Density-matrix conditions for the nonatetraenyl radical in the Hubbard model

The molecule is C₉H₁₁, with the SMILES [CH2]C=CC=CC=CC=C. Its nine carbons, numbered in that order, have one π orbital each, and the eight bonds are 1–2–…–9. The Hamiltonian is H = −t Σ hᵢⱼ + U Σ nᵢ↑nᵢ↓, where hᵢⱼ = Σσ (c†ᵢσ cⱼσ + h.c.) hops along a bond. Here t = 1 and U = 1.5, so energies are in units of t.

We bound E₀, the lowest energy of this finite lattice model with nine π electrons and any spin, by minimizing ⟨H⟩ under conditions that every two-electron density matrix obeys. The dual solutions are verified in interval arithmetic.

Bounds are rounded outwards (lower ones down, upper ones up, after a tiny safety margin that can shift even round values). Gaps, gains and their percentages come from the printed numbers.

The Hückel levels are ±1.902, ±1.618, ±1.176, ±0.618 and 0, so nine free electrons leave an open shell, with one in the orbital at 0. The best determinant found gives E₀ ≤ −7.3803 and a Lanczos vector of spin 1/2 over 15,876 determinants gives E₀ ≤ −7.7432, a correlation energy of 0.3629.

Averaged over spin rotations and the symmetry (1↔9, 2↔8, 3↔7, 4↔6), the one- and two-electron density matrices have 906 distinct entries, which fix ⟨H⟩ and are tied by ⟨Σnᵢ⟩ = 9 and ⟨c†c(Σnᵢ − 9)⟩ = 0. Condition D asks for ⟨A†A⟩ ≥ 0 for every combination A of products cc, which gives blocks of 45 singlet and 36 triplet pairs. Alone, it lets all 36 electron pairs take the ground state of two electrons with the one-body terms divided by 8. That energy is at least −0.4436 for a singlet and −0.4401 for a triplet, so E₀ ≥ 36×(−0.4436) = −15.9696. This puts 7.04 electrons in one orbital.

Q does the same for c†c†, and G for c†c less a constant, with 81 charge and 81 spin operators. T1 and T2 ask for ⟨A†A + AA†⟩ ≥ 0 with A made of ccc or of c†cc, in which three-electron terms cancel. Here their terms lie on at most two atoms or on one of the 7 connected triples. Symmetry splits the blocks further.

conditions | largest block | seconds | E₀ ≥ | gap/correlation energy
DQ | 25 | 0.9 | −8.635 | 246%
DG | 41 | 3.0 | −7.873 | 36%
DQG | 41 | 3.4 | −7.8492 | 29%
DQG + T1 | 43 | 4.4 | −7.8161 | 20%
DQG + T2 terms within a bond | 41 | 3.7 | −7.8492 | 29%
DQG + T2 terms on any two atoms | 113 | 5.8 | −7.8004 | 16%
DQG + T1 + T2 | 134 | 8.9 | −7.7735 | 8.3%
DQG at Sᶻ = ½, without the spin average | 81 | 44 | −7.8010 | 16%

The optima found violate the missing conditions by these lowest eigenvalues, for A with a unit vector of coefficients over distinct products of spin orbitals.

optimum | Q (singlet, triplet) | G (charge, spin) | T1 (spin ½, 3/2) | T2 (spin ½, 3/2)
D | −3.3, −3.3 | −12, −25 | −2.4, −1.4 | −11, −10
DQ | imposed | −0.21, −0.23 | −0.054, −0.024 | −0.27, −0.21
DG | −0.054, −0.0055 | imposed | −0.018, −0.0016 | −0.026, −0.012
DQG | imposed | imposed | −0.0061, −0.0012 | −0.0091, −0.011
DQG + T1 | imposed | imposed | imposed | −0.0052, −0.0086

A most violated T2 operator at the DQG optimum has 0%, 97% and 3% of its weight on one, two and three atoms. Of the 0.0757 that T1 and T2 gain together, T1 alone brings 44% and T2 within bonds 0%. Taking one block out of DQG lowers its unrounded bound by 0.134 for G's spin block, 0.042 for G's charge block, 0.019 for D's singlets, 0.019 for Q's singlets, 0.001 for D's triplets and 0.001 for Q's triplets. Some of the uncertified optimal moments compare with the symmetry-averaged trial state's as follows.

moment | DQ | DQG | all five | trial state
⟨n₁↑n₁↓⟩ | 0.093 | 0.147 | 0.156 | 0.158
⟨n₂↑n₂↓⟩ | 0.105 | 0.184 | 0.189 | 0.191
⟨n₃↑n₃↓⟩ | 0.095 | 0.165 | 0.179 | 0.184
⟨n₄↑n₄↓⟩ | 0.111 | 0.181 | 0.190 | 0.194
⟨n₅↑n₅↓⟩ | 0.095 | 0.168 | 0.180 | 0.186
⟨h₁₂⟩ | 1.586 | 1.552 | 1.568 | 1.579
⟨h₂₃⟩ | 0.959 | 1.037 | 1.025 | 1.019
⟨h₃₄⟩ | 1.303 | 1.294 | 1.312 | 1.318
⟨h₄₅⟩ | 1.147 | 1.183 | 1.186 | 1.185
⟨S₁·S₂⟩ | −0.704 | −0.366 | −0.358 | −0.359
⟨S₂·S₃⟩ | −0.294 | −0.172 | −0.153 | −0.146
⟨S₃·S₄⟩ | −0.498 | −0.254 | −0.250 | −0.244
⟨S₄·S₅⟩ | −0.400 | −0.217 | −0.204 | −0.196
natural occupation 4 | 1.940 | 1.906 | 1.905 | 1.917
natural occupation 5 | 1.000 | 1.000 | 0.999 | 1.000
natural occupation 6 | 0.060 | 0.094 | 0.094 | 0.083

As U varies, the first three rungs give these lower bounds.

U | best determinant | trial spin | E₀ ≤ | DQ | DG | DQG | last gap/correlation energy
−4 | −20.604 | 1/2 | −21.932 | −144.001 | −23.159 | −23.094 | 88%
1 | −8.442 | 1/2 | −8.610 | −9.132 | −8.676 | −8.663 | 32%
2 | −6.386 | 1/2 | −6.971 | −8.219 | −7.170 | −7.138 | 29%
4 | −3.779 | 1/2 | −4.742 | −7.010 | −5.150 | −5.101 | 37%
8 | −1.972 | 1/2 | −2.709 | −5.597 | −3.170 | −3.134 | 58%
16 | −0.996 | 1/2 | −1.412 | −4.129 | −1.749 | −1.734 | 77%